Weighted cluster bounds for the Hubbard model on a two-dimensional net with triangles, hexagons and three sites per cell at n = 1

Spin-½ electrons move on an infinite two-dimensional lattice with sites A, B and C in each cell. Each cell's bonds, with the far end's cell offset in brackets, are of four types:
  α: A–B, A–B(0,1)
  β: A–C
  γ: B–C, C–B(0,1)
  δ: C–C(1,1)
Coordination numbers are 3 for A, 4 for B, and 5 for C.

  H = −Σ_bonds t T_ij + Σ_sites U d_i,

with T_ij = Σ_σ (c†_iσ c_jσ + h.c.), n_i = n_i↑ + n_i↓ and d_i = n_i↑ n_i↓. Here t = 1 and U = 1. There is n = 1 electron per site, and e is the ground-state energy per site. How well do clusters of 2 to 8 sites, and stars, bound e from below?

Bounds are rounded outwards (lower ones down, upper ones up), and levels are rounded down unless marked “about”. Unless stated otherwise, gaps and percentages come from the printed numbers.

Single bonds. Sharing each site's terms equally among its bonds writes H as a sum of two-site operators h.
  α, 2 per cell (1 = A, 2 = B): h = −T_12 + (1/3) d_1 + 0.25 d_2. With N = 0 to 4 electrons the lowest levels are 0, −1, −1.8599, 7/24 − (1/24)√577 ≥ −0.7093 and 7/12.
  β, 1 per cell (1 = A, 2 = C): h = −T_12 + (1/3) d_1 + 0.2 d_2. The levels are 0, −1, −1.8721, 4/15 − (1/15)√226 ≥ −0.7356 and 8/15.
  γ, 2 per cell (1 = B, 2 = C): h = −T_12 + 0.25 d_1 + 0.2 d_2. The levels are 0, −1, −1.8909, 0.225 − 0.025√1601 ≥ −0.7754 and 0.45.
  δ, 1 per cell (1 = C, 2 = C): h = −T_12 + 0.2(d_1 + d_2). The levels are 0, −1, 0.1 − 0.1√401 ≥ −1.9025, −0.8 and 0.4.
The minima add, so e ≥ [2 × (−1.8599) − 1.8721 + 2 × (−1.8909) − 1.9025]/3 ≥ −3.7588.

Stars. Give each site its own terms, with μ = 0.5, and half of each of its bonds. Its neighbours then enter through a single orbital 2, with hopping ½√(Σt²).
  A: Σt² = 3 × 1², so h = −√0.75 T_12 + d_1 − 0.5 n_1, with lowest levels 0, −0.25 − 0.25√13 ≥ −1.1514, −2, −0.25 − 0.25√13 ≥ −1.1514 and 0 for N = 0 to 4.
  B: Σt² = 4 × 1², so h = −T_12 + d_1 − 0.5 n_1, with lowest levels 0, −0.25 − 0.25√17 ≥ −1.2808, −0.25 − 0.25√65 ≥ −2.2656, −0.25 − 0.25√17 ≥ −1.2808 and 0 for N = 0 to 4.
  C: Σt² = 5 × 1², so h = −√1.25 T_12 + d_1 − 0.5 n_1, with lowest levels 0, −0.25 − 0.25√21 ≥ −1.3957, −2.5, −0.25 − 0.25√21 ≥ −1.3957 and 0 for N = 0 to 4.
So e ≥ [−2.0000 − 2.2656 − 2.5000 + 0.5 × 3]/3 = −1.7552.

Upper bounds come from trial states. Uncorrelated sites, filled at random so as to minimize just the on-site terms, have energy 0. A Hartree–Fock state with no appreciable local spins and about equal densities on equivalent sites gives e ≤ −1.3815. Separate strips holding 11/12 of the bonds, in matrix-product states of bond dimension 50, give e ≤ −1.2511. A gap is the distance from a lower bound to −1.3815, relative to the energy 1.3815 gained over the uncorrelated sites.

Anderson's clusters. Averaging a ground state over the lattice's symmetries keeps its energy and gives equivalent terms equal means. So if a cluster operator h has the same total coefficient, for each type of term, as one cell of H − μ Σ n_i, then 3e − 3μ = ⟨h⟩, which is at least the lowest level λ of h over all sectors of particle number and Sᶻ. Each bound has its own best μ, and a cluster's means refer to a mixture of the lowest states of h with the right density. Several clusters (I, II, …) may share h, and then their λ add. In equal sharing, each of them counts once for every symmetric copy that it has per cell. The table gives the lower bound on e when each total is shared equally, and when the shares are optimized. Sites are named by position, so B10 is site B of cell (1,0).
row | sites | shape | bonds | largest sector | equal weights | optimized | gap | seconds
(a) | A00 B00 C00; A00 C00 C11 | triangle; path | 1α 1β 1γ; 1β 1δ | 9 | −2.5192 | −2.3550 | 70% | 0.2
(b) | A00 B00 C00 C11 | triangle, one dangling site | 1α 1β 1γ 1δ | 36 | −2.2149 | −2.1819 | 58% | 0.1
(c) | A00 B00 C00 B01 C11 | two triangles, one dangling site | 2α 1β 2γ 1δ | 100 | −1.7745 | −1.7309 | 25% | 0.2
(d) | A00 B00 C00 B01 A11 C11 | two triangles, two dangling sites | 2α 2β 2γ 1δ | 400 | −1.8076 | −1.7230 | 25% | 0.5
(e) | C00 A11 B11 C11 B12 C22 | two triangles, two dangling sites | 2α 1β 2γ 2δ | 400 | −1.6497 | −1.6202 | 17% | 0.4
(f) | A00 B00 C00 B01 A11 B11 C11 | three triangles | 3α 2β 3γ 1δ | 1225 | −1.8015 | −1.6864 | 22% | 1
(g) | C00 A10 A11 B11 C11 B12 C22 | two triangles, three dangling sites | 3α 1β 2γ 2δ | 1225 | −1.7546 | −1.6053 | 16% | 2
(h) | A00 B00 C00 B01 A11 B11 C11 B12 | four triangles | 4α 2β 4γ 1δ | 4900 | −1.6397 | −1.6397 | 19% | 2
(i) | C00 A10 C10 A11 B11 C11 B12 C22 | three triangles, two dangling sites | 3α 2β 3γ 2δ | 4900 | −1.7223 | −1.5584 | 13% | 13
With equal weights (d), (f), (g) and (i) each lose to some smaller cluster. Optimized, (e) with 6 sites beats every equal-weight row. At equal size, optimized (g) beats (f) and (i) beats (h) despite having fewer bonds.

Number the sites as listed, from 1. Row (a) has bonds α 12, β 13, γ 23 in I and β 12, δ 23 in II. Its optimized weights, at μ = 1.48, round to
  h on I = −2 T_12 − 0.93 T_13 − 2 T_23 + d_1 + d_2 − 0.45 d_3 − 1.48 n_1 − 1.48 n_2 − 0.56 n_3.
  h on II = −0.07 T_12 − T_23 + 0.9 d_2 + 0.55 d_3 − 0.55 n_2 − 0.37 n_3.
With 0, 1, 2, … electrons the lowest levels are about 0.00, −4.58, −8.897, −8.910, −8.78, −7.32, −5.49 on I; 0.00, −1.47, −2.594, −2.595, −2.595, −1.66, −0.39 on II. The proved minima give e ≥ [−8.9100 − 2.5953 + 1.48 × 3]/3 = −2.3551. A separate certificate, not shown, has less rounded coefficients, and its own minima over all particle numbers give −2.3550.

Row (d) has bonds α 12 14, β 13 56, γ 23 34, δ 36. Its optimized weights, at μ = 0.7, round to
  h = −2(T_12 + T_14)/2 − 0.9 T_13 − 0.1 T_56 − 2(T_23 + T_34)/2 − T_36 + d_1 + (d_2 + d_4)/2 + 0.87 d_3 + 0.13 d_6 − 0.68 n_1 − 0.02 n_5 − 0.7(n_2 + n_4)/2 − 0.95 n_3 + 0.25 n_6.
The levels are about 0.00, −3.26, −6.31, −6.71, −7.01, −7.265, −7.270, −7.273, −7.271, −6.19, −4.86, −3.09, −1.20. The proved minimum gives e ≥ [−7.2730 + 0.7 × 3]/3 ≥ −1.7244. A separate certificate with less rounded coefficients gives −1.7230.

Row (e) has bonds α 23 25, β 24, γ 34 45, δ 14 46. Its optimized weights, at μ = 0.69, round to
  h = −2(T_23 + T_25)/2 − T_24 − 2(T_34 + T_45)/2 − (T_14 + T_46)/2 + d_2 + (d_3 + d_5)/2 + 0.11(d_1 + d_6)/2 + 0.89 d_4 − 0.69 n_2 − 0.69(n_3 + n_5)/2 − 0.04(n_1 + n_6)/2 − 0.65 n_4.
The levels are about 0.00, −3.17, −6.13, −6.42, −6.68, −6.930, −6.931, −6.929, −6.900, −5.95, −4.67, −2.97, −1.14. The proved minimum gives e ≥ [−6.9311 + 0.69 × 3]/3 ≥ −1.6204. A separate certificate with less rounded coefficients gives −1.6202.

Row (g) has bonds α 24 34 36, β 35, γ 45 56, δ 15 57. In its certificate, at μ = 1.03, h is the sum over rows of the coefficient times the average of the operators.
operators | equal share | mean at equal shares (uncertified) | optimized coefficient, rounded
T_ij on α bonds, total −2:
  T_24 | 1/3 | 1.69 | −0.22
  T_34 | 1/3 | 0.64 | −0.98
  T_36 | 1/3 | 1.33 | −0.8
T_ij on γ bonds, total −2:
  T_45 | 1/2 | 0.76 | −1.07
  T_56 | 1/2 | 0.91 | −0.93
d_i on A, total 1:
  d_2 | 1/2 | 0.21 | 0.02
  d_3 | 1/2 | 0.11 | 0.98
d_i on B, total 1:
  d_4 | 1/2 | 0.20 | 0.64
  d_6 | 1/2 | 0.15 | 0.36
d_i on C, total 1:
  d_1, d_7 | 2/3 | 0.46 | 0
  d_5 | 1/3 | 0.17 | 1
n_i on A, total −1.03:
  n_2 | 1/2 | 1.01 | −0.09
  n_3 | 1/2 | 0.72 | −0.94
n_i on B, total −1.03:
  n_4 | 1/2 | 0.95 | −0.66
  n_6 | 1/2 | 0.84 | −0.37
n_i on C, total −1.03:
  n_1, n_7 | 2/3 | 1.43 | 0
  n_5 | 1/3 | 0.85 | −1.03
The terms that leave no choice add −T_35 − (T_15 + T_57)/2.
The levels are about 0.00, −3.36, −6.48, −6.97, −7.35, −7.64, −7.905, −7.907, −7.907, −7.907, −7.883, −7.19, −6.18, −4.77, −3.18. The proved minimum gives e ≥ [−7.9075 + 1.03 × 3]/3 ≥ −1.6059. A separate certificate with less rounded coefficients gives −1.6053. Equal weights let ⟨T_24⟩ exceed ⟨T_34⟩ by 1.05, and the optimum brings both to about 1.08.

Reweighting (g) gains 0.1493, or 40% of its gap at equal weights. By the unrounded bounds of separate runs, reweighting only T_ij gives 55% of that gain, only n_i gives 49% and only d_i gives 26%. Reweighting all but T_ij gives 58%, all but n_i gives 68% and all but d_i gives 89%.

The gap 0.2238 of (g) splits among the terms of H by the difference of their uncertified means:
term | coefficient per site | mean in the bound | in the best trial state | part of the gap
T_ij on α bonds | −2/3 | 1.0759 | 1.0086 | 0.045
T_ij on β bonds | −1/3 | 0.7676 | 0.7614 | 0.002
T_ij on γ bonds | −2/3 | 0.7671 | 0.5968 | 0.114
T_ij on δ bonds | −1/3 | 1.0455 | 0.9236 | 0.041
d_i on A | 1/3 | 0.1758 | 0.2250 | 0.016
d_i on B | 1/3 | 0.2947 | 0.2744 | −0.007
d_i on C | 1/3 | 0.2128 | 0.2519 | 0.013

Result: −1.5584 ≤ e ≤ −1.3815, a gap of 13%. The lower bound comes from row (i), by a separate certificate that is not shown.